Extending a lower bound as orbitals are added: 8 electrons in 7 orbitals of the molecule CCC(=[SiH2])OC

The molecule C₄H₁₀OSi (SMILES CCC(=[SiH2])OC, with its heavy atoms numbered from the left). Bond lengths in Å: C3–Si 1.76; Si–H13 1.45. We keep 8 electrons in 7 localized RHF/6-31G orbitals, and freeze the other 48. Filled in the mean field: 1 = σ(C3–Si), 2 = σ(Si–H13), 3 = p(O), 4 = π(C3–Si). Empty: 5 = π*(C3–Si), 6 = σ*(C3–Si), 7 = σ*(Si–H13).

Let a_p and b_p remove an up and a down electron from orbital p, and E_pq = a_p†a_q + b_p†b_q. Then H = Σ h_pq E_pq + ½ Σ (pq|rs) (E_pq E_rs − δ_qr E_ps) is defined by these rounded integrals, with h_pq = h_qp and (pq|rs) = (qp|rs) = (rs|pq). Any others are set to zero. That can drop small repulsion integrals, apart from their mean field, which we add to h. With that and the rounding, this H is only a model of the active space. Energies are in millihartree.
h11 = −3195, h22 = −2514, h33 = −2635, h44 = −2413, h55 = −2314, h66 = −2218, h77 = −1901, h12 = −60, h13 = 1, h16 = −180, h17 = −12, h23 = −1, h24 = 4, h26 = 129, h27 = −109, h34 = −126, h35 = −14, h45 = −246, h56 = −2, h57 = −1, h67 = 192
(11|11) = 625, (11|22) = 267, (11|33) = 279, (11|44) = 405, (11|55) = 420, (11|66) = 497, (11|77) = 295, (22|22) = 566, (22|33) = 164, (22|44) = 260, (22|55) = 254, (22|66) = 295, (22|77) = 512, (33|33) = 726, (33|44) = 245, (33|55) = 303, (33|66) = 250, (33|77) = 170, (44|44) = 350, (44|55) = 359, (44|66) = 361, (44|77) = 274, (55|55) = 400, (55|66) = 380, (55|77) = 267, (66|66) = 445, (66|77) = 311, (77|77) = 501
(14|14) = 51, (15|15) = 26, (16|16) = 108, (17|17) = 15, (24|24) = 13, (25|25) = 14, (26|26) = 19, (27|27) = 127, (35|35) = 39, (45|45) = 111, (46|46) = 21, (47|47) = 12, (56|56) = 26, (57|57) = 12, (67|67) = 23
(11|16) = 98, (11|17) = −25, (11|26) = −36, (11|27) = 49, (11|34) = 21, (11|35) = 31, (11|45) = 88, (11|67) = −32, (22|16) = −41, (22|17) = 34, (22|27) = −81, (22|34) = −11, (22|35) = 19, (22|45) = −59, (22|67) = −9, (33|16) = 47, (33|26) = −16, (33|27) = 14, (33|34) = 10, (33|35) = −117, (33|45) = 77, (33|67) = −19, (44|16) = 32, (44|17) = −9, (44|26) = −17, (44|27) = 38, (44|34) = 12, (44|35) = 27, (44|45) = 41, (44|67) = −14, (55|16) = 67, (55|17) = −13, (55|26) = −17, (55|27) = 36, (55|34) = 20, (55|35) = 21, (55|45) = 80, (55|67) = −16, (66|16) = 60, (66|17) = −14, (66|26) = −20, (66|27) = 45, (66|34) = 12, (66|35) = 28, (66|45) = 47, (66|67) = −18, (77|16) = −37, (77|17) = 27, (77|27) = −80, (77|34) = −9, (77|35) = 21, (77|45) = −50
(12|16) = −10, (12|26) = −8, (12|27) = 14, (12|67) = −8, (14|15) = 21, (14|24) = 8, (14|25) = −10, (14|56) = 32, (14|57) = −11, (15|46) = 17, (15|56) = 15, (16|17) = −18, (16|27) = −8, (16|34) = 18, (16|45) = 82, (16|67) = −10, (17|27) = −8, (17|45) = −16, (17|67) = −10, (24|25) = −13, (24|47) = 11, (24|57) = −11, (25|47) = −11, (25|57) = 12, (26|45) = −10, (26|67) = 17, (34|45) = 25, (45|67) = −12, (47|57) = −11

We have numbered the empty orbitals roughly in order of falling occupation, from a preliminary diagonalization of the whole active space. We begin with orbitals 1 to 5, dropping every term of H that has another, and then bring back the others one at a time. H, E₀, the operators and the sums over orbitals always refer to the orbitals kept so far.

E₀ is the lowest energy of this finite-basis H for 8 electrons with total spin 0. ⟨H⟩ is linear in the moments γ_pq = ⟨E_pq⟩ and Γ(pq|rs) = ⟨E_pq E_rs⟩ − δ_qr γ_ps, the spin-free one- and two-electron reduced density matrices (RDMs). As H is real, we can take the state to be real, with γ_pq = γ_qp and Γ(pq|rs) = Γ(rs|pq) = Γ(qp|sr). Minimizing ⟨H⟩ over all values of the moments that meet a chosen set of necessary conditions is a semidefinite program, and gives a lower bound (the variational 2-RDM method, or bootstrap).

Our operators are the excitations E_pq, the triplet excitations M_pq = √6 b_p†a_q, the singlet pairs S_pq = b_q a_p + b_p a_q, the triplet pairs T_pq = √6 a_q a_p, the hole pairs S† and T†, and c_p = √2 a_p and c†. The square roots only clear fractions. Averaging a state over all directions of its spin leaves γ and Γ unchanged, so we always do so, for trial states too. Then γ and Γ determine the averages of our operators' products. Normal ordering gives
⟨E_pq†E_rs⟩ = δ_pr γ_qs + Γ(qp|rs)
⟨M_pq†M_rs⟩ = 3δ_pr γ_qs − Γ(qp|rs) − 2Γ(qs|rp)
⟨S_pq†S_rs⟩ = Γ(pr|qs) + Γ(ps|qr)
For holes, add 2δ_pq w_rs + 2δ_rs w_pq − δ_ps w_rq − δ_rq w_ps to each Γ(pq|rs), where w = δ − γ.

The N-representability conditions that we impose are:
- Sum rules, two for the number of electrons and one for the total spin: Σ γ_pp = 8, Σ_r Γ(pq|rr) = 7γ_pq and Σ_r Γ(pr|rq) = −2γ_pq.
- Box bounds: 0 ≤ γ_pp ≤ 2, 0 ≤ Γ(pp|qq) ≤ 4, and any other γ is within ±1 and Γ within ±2.
- ⟨A†A⟩ ≥ 0 for each single operator A above.
- The square O†O has ⟨O†O⟩ ≥ 0 for every real combination O of the operators in a chosen basis, so that their moment matrix ⟨A†B⟩ is positive semidefinite. It has a block for each type of operator, and the constant 1 counts as type E. Complete blocks give the P (S, T), Q (S†, T†) and G (E, M) conditions. With only two holes, as at the start, Q alone would already be exact.

This H is small enough to diagonalize, so we do that first. To make a trial state, we take the main kets of the exact lowest state, and optimize and round their amplitudes. This trial state, which we don't normalize, gives an upper bound. In its kets, pq creates the singlet pair a_p†b_q† + a_q†b_p†, and pp creates a_p†b_p†.
ψ = 500|11 22 33 44⟩ − 112|11 22 33 55⟩ − 15|11 22 44 55⟩ + 14|11 22 33 45⟩ − 11|11 22 34 55⟩ − 6|22 33 44 55⟩ − 4|11 33 44 55⟩
Its energy is U ≈ −12921.487, and its correlation energy, counted from its first ket, is 26. The orbitals hold 2.00, 2.00, 2.00, 1.90 and 0.10 electrons. By the gap we mean U minus the lower bound, and by a gain or loss a rise or fall of the lower bound. We also solve with complete blocks beforehand, and use that bound and E₀ to judge our progress and decide when to stop.

We start with these operators in the basis:
Complete blocks: E, S, S†
The bound is then −12921.539.

At each step we look for single operators or small groups that would rule out the current minimizer, and shortlist them, mainly by cheap estimates that use ψ. We try each candidate by solving again, and keep the one that raises the bound most per operator. Those that we show or work through are picked afterwards: the winner, and a sample that favours large gains and violations. Choices are made before rounding, and ties or very near ties are broken arbitrarily. Gains, losses and computed bounds follow from the rounded gaps, so a very small gain or loss shows as zero. Moments, matrix entries, weights and other diagnostics are each rounded from unrounded values, so they can disagree in the last digits, or show as zero when small. Numbers are computed in floating point unless they are called proved. Proved bounds are rounded outwards, and the windows between them come from the printed numbers, as do percentages. By the minimizer we mean the optimal moments, taken near their analytic centre if they aren't unique.

We add nothing here, and accept this gap against the 0.028 that complete blocks would leave. We try removing each operator in turn, and drop 18 that add little. We keep these, with a gap of 0.052:
Complete blocks: S†
Block E: all but E22, E23 and E32

The sum-of-squares certificate for the conditions that we chose, rounded to rational numbers and verified in exact arithmetic, proves E₀ ≥ −12921.540.

With the trial state, we have proved −12921.540 ≤ E₀ ≤ −12921.486, a window of 0.054, or 0.21% of ψ's correlation energy. Our earlier diagonalization gave E₀ ≈ −12921.515, so the lower bound is off by 0.025 and the upper by 0.029.

Now bring back orbital 6, σ*(C3–Si). That can lower E₀, so the last lower bound need not hold.

As before, we first diagonalize H, solve with complete blocks, and make a trial state:
ψ = 200|11 22 33 44⟩ − 40|11 22 33 55⟩ − 12|22 33 44 66⟩ + 7|11 22 33 45⟩ − 7|16 22 33 45⟩ − 6|11 22 44 55⟩ + 6|14 22 33 56⟩ − 4|11 22 33 66⟩ − 4|11 22 34 55⟩ + 4|22 33 55 66⟩ − 3|16 22 33 44⟩ − 3|22 33 44 55⟩ + 2|11 26 33 45⟩ − 2|11 33 44 55⟩ − 2|11 33 44 66⟩ + |16 22 33 55⟩
Its energy is U ≈ −12942.007, and its correlation energy, counted from its first ket, is 47. The orbitals hold 1.98, 2.00, 2.00, 1.91, 0.09 and 0.02 electrons.

With the basis that we have, the bound is −16004.

The dual solution is a certificate: it writes ⟨H⟩ as the bound plus nonnegative terms, such as weighted squares. A term's slack is its value in ψ, so the slacks add up to the gap and show where the bound, or ψ, falls short. In a tight certificate, an operator's square can therefore have a large weight only if the operator nearly annihilates ψ. A certificate's split into squares isn't unique, so squares that we quote in different places can come from different splits.

No operator in the basis acts on the new orbital yet. So for as long as box bounds account for over 30% of the gap, we try whole classes of operators that do, and keep the class that gains most per operator if it closes at least a fifth of the gap. The gap is 3062.
Terms with most slack, taking at most one from each block: 164(2 + Γ(16|54)) has 336; 146(2 − Γ(16|22)) has 302.
The off-diagonal moments that lower the minimizer's energy most, relative to ψ, are Γ(11|16) = −2 (−0.04 in ψ; coefficient 196 in ⟨H⟩, counting every term with this moment), Γ(16|54) = −2 (0.05 in ψ; coefficient 164 in ⟨H⟩), Γ(16|45) = −2 (−0.19 in ψ; coefficient 164 in ⟨H⟩) and Γ(16|55) = −2 (−0.01 in ψ; coefficient 134 in ⟨H⟩).
add | gain
E16, E26, E36, E46, E56 | 2418
E16, E26, E36, E46, E56, E61, E62, E63, E64, E65, E66 | 3045
E61, E62, E63, E64, E65 | 1873
M16, M26, M36, M46, M56 | 127
M16, M26, M36, M46, M56, M61, M62, M63, M64, M65, M66 | 611
M61, M62, M63, M64, M65 | 4
S16, S26, S36, S46, S56, S66 | 70
S16†, S26†, S36†, S46†, S56†, S66† | 1705
T16, T26, T36, T46, T56 | 125
T16†, T26†, T36†, T46†, T56† | 122
We keep E16, E26, E36, E46 and E56.

The gap is 644.
Terms with most slack: 108(2 + Γ(16|16)) has 203; the square of E56 − 0.62 E51 + 0.29 E14 − 0.26 E46 + … with weight 112 has 89.
Off the diagonal, the energy is lowered most by Γ(16|66) = −2 (0.00 in ψ; coefficient 120 in ⟨H⟩), Γ(16|16) = −2 (−0.12 in ψ; coefficient 108 in ⟨H⟩), Γ(22|45) = 1.52 (0.11 in ψ; coefficient −118 in ⟨H⟩) and γ45 = 0.27 (0.05 in ψ; coefficient −492 in ⟨H⟩).
add | gain
E61, E62, E63, E64, E65 | 477
E61, E62, E63, E64, E65, E66 | 627
M16, M26, M36, M46, M56 | 38
M16, M26, M36, M46, M56, M61, M62, M63, M64, M65, M66 | 590
M61, M62, M63, M64, M65 | 13
S16, S26, S36, S46, S56, S66 | 274
S16†, S26†, S36†, S46†, S56†, S66† | 590
T16, T26, T36, T46, T56 | 17
T16†, T26†, T36†, T46†, T56† | 43
We keep E61, E62, E63, E64, E65 and E66.

Step 1. The gap is 17.39. We try 14 candidates, and show 8.
Terms with most slack: the square of E16 + 0.39 E11 + 0.37 E45 − 1.83 + … with weight 326 has 5.4; the square of M16 with weight 41 has 1.1.
(a) The minimizer has Γ(15|46) = −0.19 (0.01 in ψ; coefficient 34 in ⟨H⟩) and Γ(14|56) = −0.013 (−0.046 in ψ; coefficient 64 in ⟨H⟩). For A = M16, B = M45 and C = M54,
⟨A†A⟩ = 3γ66 − 2Γ(11|66) − Γ(16|61) = 0
⟨A†B⟩ = −2Γ(14|56) − Γ(16|54) = −0.05, ⟨B†B⟩ = 3γ55 − 2Γ(44|55) − Γ(45|54) = 0.23
⟨A†C⟩ = −2Γ(15|46) − Γ(16|45) = 0.63, ⟨B†C⟩ = −3Γ(45|45) = 1.13, ⟨C†C⟩ = 3γ44 − 2Γ(44|55) − Γ(45|54) = 5.66
So O = A + 0.8B − 0.3C has ⟨O†O⟩ = −0.34, against 0.11 in ψ.
Adding M16, M45 and M54 gains 5.47.
(b) The minimizer has Γ(11|11) = 1.936 (1.967 in ψ), Γ(16|16) = −0.27 (−0.12 in ψ; coefficient 108 in ⟨H⟩), γ11 = 1.966, γ66 = 0.04 and Γ(66|66) = 0. For O = S11† + 0.1 S66†,
⟨O†O⟩ = [4 − 4γ11 + 2Γ(11|11)] + 0.01[4 − 4γ66 + 2Γ(66|66)] + 0.4Γ(16|16) = 0.008 + 0.038 − 0.108 = −0.062, against 0.0070 in ψ.
Adding S66† gains 5.69.
Gains from other candidates: M16, M54 and M61 → 8.31; M16 and M61 → 4.93; S11, S44 and S66 → 3.54; S11 and S66 → 3.12; S46† → 1.24; S56† → 3.67.
We keep S66†, which puts a singlet pair into σ*(C3–Si). To see why S11† and S66† go together, note that S11†|22 33 44 66⟩ = S66†|11 22 33 44⟩. These kets have amplitudes −12 and 200 in ψ, so they cancel in S11† + 0.06 S66†. Its square averages to 0.0011 in ψ, against 0.016 for S11† alone. The new certificate has S66† in the square of S11† + 0.34 S22† + 0.31 S44† + 0.1 S66† + …, with weight 96, and its cross terms with S66† supply 39 of the coefficient 108 of Γ(16|16) in ⟨H⟩.

Step 2. The gap is 11.70. We try 13 candidates.
Slack in each block or other part of the certificate, leaving out any that rounds to zero: box bounds 0.1, single operators 1.0, E 9.2, S† 1.4.
As a check, we then solve for each operator not yet in block E, with these gains: E22 → 0.00; E23 → 0.03; E32 → 0.00.
And for each not yet in block S†: S16† → 0.02; S26† → 0.00; S36† → 0.12; S46† → 1.98; S56† → 6.24.
The best of these is also the best of our candidates. We keep S56†, which puts a singlet pair into π*(C3–Si) and σ*(C3–Si). Note that S14†|14 22 33 56⟩ = −2 S56†|11 22 33 44⟩ and S14†|16 22 33 45⟩ = S56†|11 22 33 44⟩. In ψ, |14 22 33 56⟩, |16 22 33 45⟩ and |11 22 33 44⟩ have amplitudes 6, −7 and 200, so they cancel in S14† + 0.095 S56†. Its square averages to 0.00036 in ψ, against 0.018 for S14† alone. The new certificate has S56† in the square of S14† + 0.14 S25† + 0.11 S56† − 0.07 S24† + …, with weight 136, and its cross terms with S56† supply 31 of the coefficient 34 of Γ(15|46) in ⟨H⟩.

In tables, O combines the new operators, and perhaps some already in the basis, so that its square has a negative average at the minimizer.

Steps 3 to 6, showing only what we keep:
step | gap | add | O | ⟨O†O⟩ | in ψ | gain
3 | 5.46 | S46† | S15† + 0.3 S14† − 0.3 S46† | −0.0082 | 0.012 | 0.65
4 | 4.81 | M16, M45, M54, M61 | M16 + 0.9 M45 − 0.2 M54 − 0.1 M61 | −0.060 | 0.0039 | 0.98
5 | 3.83 | S36† | S23† − S36† | −0.012 | 0.0024 | 0.18
6 | 3.65 | S26† | S26† + 0.8 S44† − 0.7 S45† + 0.14 S55† + 0.04 S66† | −0.0075 | 0.011 | 0.16

With 20 operators added, the gap is 3.49. We stop here, and accept this gap against the 1.888 that complete blocks would leave. We try removing each operator in turn, and drop E36, E52 and E63, which add little. The gap is then 3.56.

The sum-of-squares certificate for the conditions that we chose, rounded to rational numbers and verified in exact arithmetic, proves E₀ ≥ −12945.57.

With the trial state, we have proved −12945.57 ≤ E₀ ≤ −12942.00, a window of 3.57, or 7.6% of ψ's correlation energy. Our earlier diagonalization gave E₀ ≈ −12942.43, so the lower bound is off by 3.14 and the upper by 0.43.

Now bring back orbital 7, σ*(Si–H13).

As before, we first diagonalize H, solve with complete blocks, and make a trial state:
ψ = 200|11 22 33 44⟩ − 40|11 22 33 55⟩ − 19|11 33 44 77⟩ − 12|22 33 44 66⟩ + 7|11 22 33 45⟩ − 7|16 22 33 45⟩ − 6|11 22 44 55⟩ + 5|14 22 33 56⟩ − 4|11 22 33 66⟩ − 4|11 22 34 55⟩ + 4|11 33 55 77⟩ + 4|22 33 55 66⟩ + 3|11 25 33 47⟩ − 3|16 22 33 44⟩ + 3|17 22 33 45⟩ − 3|22 33 44 55⟩ + 2|11 26 33 45⟩ − 2|11 33 44 66⟩ − 2|12 33 44 77⟩ + 2|22 33 44 67⟩ + |16 22 33 55⟩ + |16 27 33 44⟩ + |16 33 45 77⟩ − |22 33 44 77⟩
Its energy is U ≈ −12956.198, and its correlation energy, counted from its first ket, is 61. The orbitals hold 1.98, 1.98, 2.00, 1.91, 0.09, 0.02 and 0.02 electrons.

With the basis that we have, the bound is −16759.

The gap is 3803.
Slack by part: box bounds 3784, single operators 5, E 7, S† 7.
Off the diagonal, the energy is lowered most by γ67 = −1 (0.00 in ψ; coefficient 384 in ⟨H⟩), Γ(22|27) = 2 (0.00 in ψ; coefficient −162 in ⟨H⟩), Γ(27|77) = 2 (0.00 in ψ; coefficient −160 in ⟨H⟩) and Γ(27|27) = −2 (−0.19 in ψ; coefficient 127 in ⟨H⟩).
add | gain
E17, E27, E37, E47, E57, E67 | 3137
E17, E27, E37, E47, E57, E67, E71, E72, E73, E74, E75, E76, E77 | 3773
E71, E72, E73, E74, E75, E76 | 2885
M17, M27, M37, M47, M57, M67 | 481
M17, M27, M37, M47, M57, M67, M71, M72, M73, M74, M75, M76, M77 | 1715
M71, M72, M73, M74, M75, M76 | 296
S17, S27, S37, S47, S57, S67, S77 | 589
S17†, S27†, S37†, S47†, S57†, S67†, S77† | 2509
T17, T27, T37, T47, T57, T67 | 16
T17†, T27†, T37†, T47†, T57†, T67† | 15
We keep E17, E27, E37, E47, E57 and E67.

The gap is 666.
Slack by part: box bounds 601, single operators 3, E 58, S† 4.
Terms with most slack: 127(2 + Γ(27|27)) has 230.
Off the diagonal, the energy is lowered most by Γ(22|27) = 2 (0.00 in ψ; coefficient −162 in ⟨H⟩), Γ(27|27) = −2 (−0.19 in ψ; coefficient 127 in ⟨H⟩) and γ67 = −0.36 (0.00 in ψ; coefficient 384 in ⟨H⟩).
add | gain
E71, E72, E73, E74, E75, E76 | 593
E71, E72, E73, E74, E75, E76, E77 | 636
M17, M27, M37, M47, M57, M67 | 40
M17, M27, M37, M47, M57, M67, M71, M72, M73, M74, M75, M76, M77 | 574
M71, M72, M73, M74, M75, M76 | 39
S17, S27, S37, S47, S57, S67, S77 | 43
S17†, S27†, S37†, S47†, S57†, S67†, S77† | 556
T17, T27, T37, T47, T57, T67 | 1
T17†, T27†, T37†, T47†, T57†, T67† | 3
We keep E71, E72, E73, E74, E75 and E76.

The gap is 73.2.
add | gain
E77 | 43.1
M17, M27, M37, M47, M57, M67 | 5.5
M17, M27, M37, M47, M57, M67, M71, M72, M73, M74, M75, M76, M77 | 57.1
M71, M72, M73, M74, M75, M76 | 1.1
S17, S27, S37, S47, S57, S67, S77 | 41.1
S17†, S27†, S37†, S47†, S57†, S67†, S77† | 57.4
T17, T27, T37, T47, T57, T67 | 0.6
T17†, T27†, T37†, T47†, T57†, T67† | 1.8
We keep E77, which counts the electrons in σ*(Si–H13).

Step 1. The gap is 30.1. We try 30 candidates, and show 9.
Slack by part: single operators 2.7, E 24.3, M 0.3, S† 2.8.
Terms with most slack: the square of E27 + 0.33 E66 + 0.32 E11 − 1.67 + … with weight 297 has 8; the square of M27 with weight 42 has 2.3.
Off the diagonal, the energy is lowered most by Γ(27|27) = −0.42 (−0.19 in ψ; coefficient 127 in ⟨H⟩), γ67 = −0.04 (0.00 in ψ; coefficient 384 in ⟨H⟩), Γ(11|45) = 0.06 (0.11 in ψ; coefficient 176 in ⟨H⟩) and Γ(33|45) = 0.06 (0.11 in ψ; coefficient 154 in ⟨H⟩).
add | O | ⟨O†O⟩ | in ψ | gain
E52 | E47 − 0.2 E52 | −0.031 | 0.056 | 2.7
M27, M72 | M27 − 0.2 M72 | −0.27 | 0.069 | 12.9
M44 | M44 + 0.9 M45 − 0.2 M54 | −0.032 | 0.061 | 0.3
M72 | M45 − 0.2 M54 + 0.1 M72 | −0.052 | 0.051 | 0.9
S22, S66, S77 | S77 + 0.3 S66 + 0.2 S22 | −0.20 | 0.045 | 8.0
S22, S77 | S77 + 0.2 S22 | −0.16 | 0.046 | 6.8
S17† | S11† − 0.8 S17† + 0.8 S44† + 0.2 S55† + 0.15 S66† | −0.016 | 0.038 | 0.1
S47† | S15† + 0.4 S47† | −0.0070 | 0.018 | 0.1
S77† | S22† + 0.2 S77† | −0.17 | 0.045 | 11.3
We keep S77†, which puts a singlet pair into σ*(Si–H13). Note that S22†|11 33 44 77⟩ = S77†|11 22 33 44⟩. These kets have amplitudes −19 and 200 in ψ, so they cancel in S22† + 0.095 S77†. Its square averages to 0.00077 in ψ, against 0.036 for S22† alone. The new certificate has S77† in the square of S22† + 0.19 S11† + 0.14 S77† + 0.09 S44† + …, with weight 112, and its cross terms with S77† supply 63 of the coefficient 127 of Γ(27|27) in ⟨H⟩.

Step 2. The gap is 18.76. We try 29 candidates, and show 8.
Terms with most slack: the square of E25 − 0.44 E24 − 0.38 E14 − 0.35 E47 + … with weight 60 has 2.8; the square of S22† + 0.38 S11† + 0.26 S44† + 0.17 S33† + … with weight 83 has 1.5.
(a) The minimizer has Γ(25|47) = 0.29 (0.06 in ψ; coefficient −22 in ⟨H⟩), γ22 = 1.96, γ77 = 0.033, Γ(25|52) = −0.06 and Γ(47|74) = −0.023. For O = E47 − 0.1 E52,
⟨O†O⟩ = [γ77 + Γ(47|74)] + 0.01[γ22 + Γ(25|52)] − 0.2Γ(25|47) = 0.010 + 0.019 − 0.058 = −0.029, against 0.010 in ψ.
Adding E52 gains 2.28.
(b) The minimizer has Γ(33|55) = 0.219 (0.184 in ψ) and Γ(34|55) = 0.028 (0.017 in ψ; coefficient 40 in ⟨H⟩). For A = M35, B = M45 and C = M54,
⟨A†A⟩ = 3γ55 − 2Γ(33|55) − Γ(35|53) = 0.0127
⟨A†B⟩ = −2Γ(34|55) − Γ(35|54) = −0.0438, ⟨B†B⟩ = 3γ55 − 2Γ(44|55) − Γ(45|54) = 0.2840
⟨A†C⟩ = −3Γ(35|45) = −0.132, ⟨B†C⟩ = −3Γ(45|45) = 1.230, ⟨C†C⟩ = 3γ44 − 2Γ(44|55) − Γ(45|54) = 5.60
So O = A + 0.9B − 0.16C has ⟨O†O⟩ = −0.0047, against 0.0054 in ψ.
Adding M35 gains 0.02.
Gains from other candidates: E36 → 1.21; M17 → 0.31; M67 → 0.19; S37† → 1.27; S57† → 1.02; T26 and T27 → 1.78.
We keep E52, which moves an electron from σ(Si–H13) to π*(C3–Si).

Step 3. The gap is 16.48. We try 29 candidates, and show 9.
(a) The minimizer has Γ(36|73) = −0.10 (0.00 in ψ; coefficient 0 in ⟨H⟩), γ67 = −0.04 (0.00 in ψ; coefficient 384 in ⟨H⟩), γ66 = 0.03, γ77 = 0.03, Γ(36|63) = −0.03 and Γ(37|73) = −0.03. For O = E36 + E37,
⟨O†O⟩ = [γ66 + Γ(36|63)] + [γ77 + Γ(37|73)] + 2[γ67 + Γ(36|73)] = 0.00 + 0.00 − 0.28 = −0.28, against 0 in ψ.
Adding E36 gains 0.89.
(b) The minimizer has Γ(25|47) = 0.19 (0.06 in ψ; coefficient −22 in ⟨H⟩) and Γ(45|45) = −0.400 (−0.379 in ψ; coefficient 111 in ⟨H⟩). For A = M45, B = M54, C = M72 and D = M61,
⟨A†A⟩ = 3γ55 − 2Γ(44|55) − Γ(45|54) = 0.2785
⟨A†B⟩ = −3Γ(45|45) = 1.2011, ⟨B†B⟩ = 3γ44 − 2Γ(44|55) − Γ(45|54) = 5.627
⟨A†C⟩ = −2Γ(25|47) − Γ(27|45) = −0.370, ⟨B†C⟩ = −2Γ(24|57) − Γ(27|54) = 0.00, ⟨C†C⟩ = 3γ22 − 2Γ(22|77) − Γ(27|72) = 5.85
⟨A†D⟩ = −2Γ(15|46) − Γ(16|45) = 0.165, ⟨B†D⟩ = −2Γ(14|56) − Γ(16|54) = 0.04, ⟨C†D⟩ = −2Γ(12|76) − Γ(16|72) = 0.01, ⟨D†D⟩ = 3γ11 − 2Γ(11|66) − Γ(16|61) = 5.86
So O = A − 0.21B + 0.06C − 0.03D has ⟨O†O⟩ = −0.0053, against 0.017 in ψ.
Adding M72 gains 0.28.
(c) The minimizer has Γ(36|73) = −0.10 (0.00 in ψ; coefficient 0 in ⟨H⟩) and Γ(33|67) = −0.08 (−0.01 in ψ; coefficient −38 in ⟨H⟩). For A = S36† and B = S37†,
⟨A†A⟩ = 2 − γ33 − γ66 + Γ(33|66) + Γ(36|63) = 0.00
⟨A†B⟩ = −γ67 + Γ(33|67) + Γ(36|73) = −0.14, ⟨B†B⟩ = 2 − γ33 − γ77 + Γ(33|77) + Γ(37|73) = 0.00
So O = A + B has ⟨O†O⟩ = −0.28, against 0.005 in ψ.
Adding S37† gains 0.94.
Gains from other candidates: M27 → 0.78; M55 → 0.10; S16† → 0.26; S57† → 0.28; T26 and T27 → 1.28; T36† and T37† → 0.77.
We keep S37†, which puts a singlet pair into p(O) and σ*(Si–H13). Since S37† puts an electron into the nearly full p(O), it nearly annihilates ψ, and its square averages to only 0.0024 there. The new certificate has S37† in the square of S37† + 0.35 S36† − 0.34 S15† − 0.23 S23† + …, with weight 18.

Step 4. The gap is 15.54. We try 31 candidates, and show 8.
Off the diagonal, the energy is lowered most by Γ(27|27) = −0.25 (−0.19 in ψ; coefficient 127 in ⟨H⟩), Γ(16|16) = −0.17 (−0.12 in ψ; coefficient 108 in ⟨H⟩), Γ(16|45) = −0.208 (−0.182 in ψ; coefficient 164 in ⟨H⟩) and γ67 = −0.015 (−0.004 in ψ; coefficient 384 in ⟨H⟩).
add | O | ⟨O†O⟩ | in ψ | gain
M17 | M16 + 0.6 M45 − 0.5 M17 − 0.15 M54 − 0.12 M61 | −0.013 | 0.013 | 0.08
M27 | M27 − M45 + 0.3 M54 | −0.088 | 0.12 | 0.67
M27, M72 | M27 − 0.8 M45 + 0.2 M54 − 0.2 M72 | −0.27 | 0.063 | 2.31
S47† | S37† + 0.2 S24† + 0.2 S47† | −0.0039 | 0.0026 | 0.16
S57† | S24† − 0.1 S57† | −0.011 | 0.015 | 0.24
S67† | S11† + 0.1 S66† − 0.07 S67† + 0.04 S55† | −0.0056 | 0.014 | 0.26
T26, T27 | T27 + 0.5 T26 | −0.017 | 0.0080 | 0.61
T16†, T17†, T45† | T16† + 0.7 T45† − 0.5 T17† | −0.044 | 0.0078 | 0.87
We keep M27 and M72. Note that M27|11 33 44 77⟩ = −M72|11 22 33 44⟩. These kets have amplitudes −19 and 200 in ψ, so they cancel in M27 − 0.095 M72. Its square averages to 0.0024 in ψ, against 0.055 for M27 alone. The new certificate has M72 in the square of M27 − 0.14 M16 − 0.12 M72 + 0.05 M54 + …, with weight 73, and its cross terms with M72 supply 51 of the coefficient 127 of Γ(27|27) in ⟨H⟩.

Step 5. The gap is 13.23. We try 31 candidates.
Terms with most slack: the square of E16 + 0.71 E11 + 0.68 E55 − 3.77 + … with weight 191 has 2.2; the square of S22† + 0.73 S11† + 0.5 S44† + 0.3 S33† + … with weight 34 has 1.2.
As a check, we then solve for each operator not yet in block M, with these gains: M11 → 0.02; M12 → 0.17; M13 → 0.00; M14 → 0.00; M15 → 0.00; M17 → 0.20; M21 → 0.00; M22 → 0.01; M23 → 0.00; M24 → 0.00; M25 → 0.00; M26 → 0.09; M31 → 0.00; M32 → 0.00; M33 → 0.00; M34 → 0.01; M35 → 0.05; M36 → 0.00; M37 → 0.00; M41 → 0.00; M42 → 0.00; M43 → 0.00; M44 → 0.10; M46 → 0.00; M47 → 0.00; M51 → 0.00; M52 → 0.00; M53 → 0.04; M55 → 0.09; M56 → 0.00; M57 → 0.00; M62 → 0.01; M63 → 0.00; M64 → 0.00; M65 → 0.00; M66 → 0.03; M67 → 0.08; M71 → 0.49; M73 → 0.00; M74 → 0.00; M75 → 0.00; M76 → 0.28; M77 → 0.03.
The best of these is also the best of our candidates. We keep M71, which moves an electron from σ(C3–Si) to σ*(Si–H13) and flips its spin. The new certificate has M71 in the square of M16 + 0.87 M27 + 0.5 M45 + 0.04 M71 + …, with weight 29, and its cross terms with M71 supply −7.6 of the coefficient −36 of Γ(16|17) in ⟨H⟩.

Steps 6 and 7, showing only what we keep:
step | gap | add | O | ⟨O†O⟩ | in ψ | gain
6 | 12.74 | S17† | S17† − 0.6 S45† + 0.3 S12† | −0.016 | 0.029 | 0.39
7 | 12.35 | S16† | S16† + S45† − 0.8 S12† + 0.8 S26† | −0.022 | 0.037 | 0.27

Step 8. The gap is 12.08. We try 48 candidates, and show 6.
Slack by part: single operators 0.6, E 8.6, M 0.8, S† 2.1.
Gains from some candidates: M35 → 0.06; M55, M76 and M77 → 0.48; S27† → 0.21; S47† → 0.18; S57† → 0.04; S67† → 0.14.
A larger group can help where its members can't. So when progress is slow, we may also add many of a block's operators at once, and repeatedly drop those that the certificate needs least. Of the groups along the way that are small enough for one step (never over 14) and keep over 15% of the gain that the pruning starts with, we take the one that gains most per operator. Blocks that are hardly violated or lack fewer than four operators are left out. A dash means that the operators added gain too little to be worth pruning, or that pruning left no such group.
block | lowest eigenvalue if complete | missing operators | gain from all | group left by pruning | its gain | per operator
E | −0.011 | 5 | 0.20 | – | – | –
M | −0.047 | 42 | 3.36 | M11, M17, M26, M66, M67, M76, M77 | 1.79 | 0.26
S | −0.072 | 28 | 2.47 | S11, S16, S22, S26, S27, S44, S45, S55, S66, S67, S77 | 2.00 | 0.18
S† | −0.019 | 4 | 0.62 | S27†, S47†, S67† | 0.58 | 0.19
T | −0.018 | 21 | 0.38 | – | – | –
T† | −0.027 | 21 | 1.12 | T12†, T16†, T17†, T35†, T45† | 0.88 | 0.18
We keep M11, M17, M26, M66, M67, M76 and M77.

With 28 operators added, the gap is 10.29. We stop here to keep the program small. We try removing each operator in turn, and drop E13, E73, S13†, S16†, S17†, S25†, S26† and S34†, which add little. The gap is then 10.90.

The sum-of-squares certificate for the conditions that we chose, rounded to rational numbers and verified in exact arithmetic, proves E₀ ≥ −12967.10. These are some of its main squares:
weight | operator | slack
402 | E11 + 0.88 E66 + 0.69 E55 − 4.5 + … | 0.9
250 | E16 + 0.24 E45 − 0.22 E27 + 0.34 + … | 0.9
152 | E27 + 0.2 E12 − 0.14 E45 − 0.46 + … | 0.3
81 | M27 − 0.14 M76 + 0.13 M11 + 0.11 M26 + … | 0.5
47 | M16 + 0.43 M45 + 0.2 M11 + 0.19 M66 + … | 0.4
The sum E11 + E66 counts the electrons in σ(C3–Si) and σ*(C3–Si) together, and that number fluctuates much less than its parts: its variance is 0.0044 in ψ, against 0.028 for E11 alone.

With the trial state, we have proved −12967.10 ≤ E₀ ≤ −12956.19, a window of 10.91, or 18% of ψ's correlation energy. Our earlier diagonalization gave E₀ ≈ −12957.46, so the lower bound is off by 9.64 and the upper by 1.27.

Here is a summary, with the gaps that complete blocks would leave, alone and with the T1 and T2 conditions (⟨O†O + OO†⟩ ≥ 0 for every cubic O):
orbitals | operators kept | gap | with P, Q and G | with T1 and T2 too
5 | 38 | 0.052 | 0.028 | 0.028
6 | 55 | 3.56 | 1.888 | 0.452
7 | 75 | 10.90 | 5.76 | 1.363